Bose–Hubbard model on the pyrochlore lattice at filling 1

Each site of the infinite pyrochlore lattice (corner-sharing tetrahedra) holds any number of bosons, n = b†b. A site has 6 neighbours.
H = −Σ_⟨ij⟩ K_ij + Σ u_i, with K_ij = b_i†b_j + h.c. and u = 3n(n − 1).
Bound e, the lowest energy per site at mean density ⟨n⟩ = 1.

Bounds and percentage ranges are rounded outwards (lower ends down, upper ends up). Gaps and other percentages come from the printed numbers.

Anderson's bound writes H as a sum of overlapping cluster Hamiltonians h, each at least its lowest level. A chemical potential handles the density: replacing u by v = u + n shifts e by 1. Each h conserves N = Σ n, so small N can be diagonalized (levels at or near the minimum are rounded down, to certified floors). For the tail of large N, h is bounded by a sum of one-site floors, since ±K_ij ≤ n_i + n_j.
A bond has h = −K₁₂ + (1/6)(v₁ + v₂). On |1, 1⟩, |2, 0⟩ (symmetrized) it is [1/3, −2; −2, 4/3]. For N = 0…4 the lowest levels are 0, −0.833, −1.2283, −1.146, −0.581. For whole n the floor is 0.5n² − (4/3)n ≥ n − 8/3 on each end, so h ≥ N − 16/3, which is at least −0.3334 from N = 5 on. So e ≥ −1 + 3 × (−1.2283) ≥ −4.685.

For the star of bonds around a site, let h be 0.56u + 0.58n at the centre, plus the mean of 0.44u + 1.16n − 3K over its 6 neighbours. For N = 0…9 the lowest levels are 0, −0.853, −1.378, −1.75, −2.01, −2.177, −2.2574, −2.2565, −2.176, −2.017, and none is below −1.781 from there to N = 15. For whole n the floor is 1.68n² − 4.1n ≥ 0.6n − 3.02 on the centre and 0.22n² − (79/150)n ≥ 0.6n − 1.4 on each of 6 tips, so h ≥ 0.6N − 11.42, which is at least −1.82 from N = 16 on. The stars add up to H with u replaced by u + 1.74n, so e ≥ −1.74 − 2.2574 ≥ −3.998.

Trial states bound e from above. The best Gutzwiller product of one-site states that was found has probabilities P(0), P(1), … ≈ 0.262, 0.506, 0.202, 0.028, 0.002, <0.001, … with |⟨b⟩| = 0.96. From its unrounded amplitudes, on-site energy 1.771 and hopping −5.532 give e ≤ −3.761. Products of clusters of 2 sites, holding 1/6 of the bonds, give −3.768. Those of 3 sites, holding 1/3 of the bonds, give −3.778. Those of 4 sites, holding 1/2 of the bonds, give −3.792.

In the table, a cluster's bonds first have equal weights within a class, each with its share of its ends. Then each u, n and bond gets its own weight. The chemical potential is optimized for every entry. Sectors up to the listed N are certified one by one, on symmetric states, which hold the lowest level by Perron–Frobenius. A star's rim is the bonds among its tips. A 4-clique is four mutually bonded sites. Gaps from the reweighted bounds to −3.792 are relative to T = 5.53, the size of the hopping energy in the cluster product.
clusters | sites | N ≤ | states in the largest sector | e ≥ (equal) | e ≥ (reweighted) | gap | seconds
bonds | 2 | 24 | 13 | −4.685 | −4.685 | 16% | 0.08
triangles | 3 | 8 | 10 | −4.344 | −4.344 | 10% | 0.04
4-cliques | 4 | 10 | 23 | −4.187 | −4.187 | 7.1% | 0.05
stars | 7 | 17 | 797 | −4.001 | −3.997 | 3.7% | 0.6
stars with their rims | 7 | 17 | 3059 | −4.037 | −3.997 | 3.7% | 2

Once averaged over the lattice's symmetries, a state has the same ⟨n⟩, ⟨u⟩ and ⟨K⟩ throughout each class, and reweighting exploits that. The optimum of the equally weighted stars has these uncertified averages:
part | averages | its best share of the class's u or K
α: 1 site of degree 6 | ⟨n⟩ = 1.00, ⟨u⟩ = 1.68 | 0.56
β: 6 sites of degree 1 | ⟨n⟩ = 1.00, ⟨u⟩ = 1.55 | 0.44
6 bonds α–β | ⟨K⟩ = 1.87 | 1.00
After reweighting, ⟨u⟩ = 1.62 on sites and ⟨K⟩ = 1.87 on bonds. Leaving the weights of n or of u unoptimized gives −3.997 or −4.001. With all weights free, also making equivalent sites agree on every P(n) up to n = 4 adds nothing visible. At the reweighted optimum (−3.997) the 7-site cluster has N = 7, and P(n) ≈ 0.246, 0.531, 0.201, 0.021, 0.001, <0.001, … on a site of degree 6, against 0.259, 0.511, 0.202, 0.026, 0.002, <0.001, … in the cluster product. Thus −3.997 ≤ e ≤ −3.792, and the Gutzwiller bound is too high by 0.56% to 4.3% of T.

With the hopping scaled by s, using reweighted stars:
s | e ≥ | Gutzwiller e ≤ | its largest |⟨b⟩|
1/4 | −0.272 | −0.124 | 0.67
1/2 | −1.316 | −1.133 | 0.89
3/4 | −2.616 | −2.403 | 0.94
5/4 | −5.415 | −5.161 | 0.97
3/2 | −6.856 | −6.586 | 0.98
2 | −9.773 | −9.481 | 0.99
As e is concave in s, the true hopping energy at s = 1 is at least (−9.773 + 3.792)/1 = −5.981 and at most (−3.792 + 1.316)/0.5 = −4.952.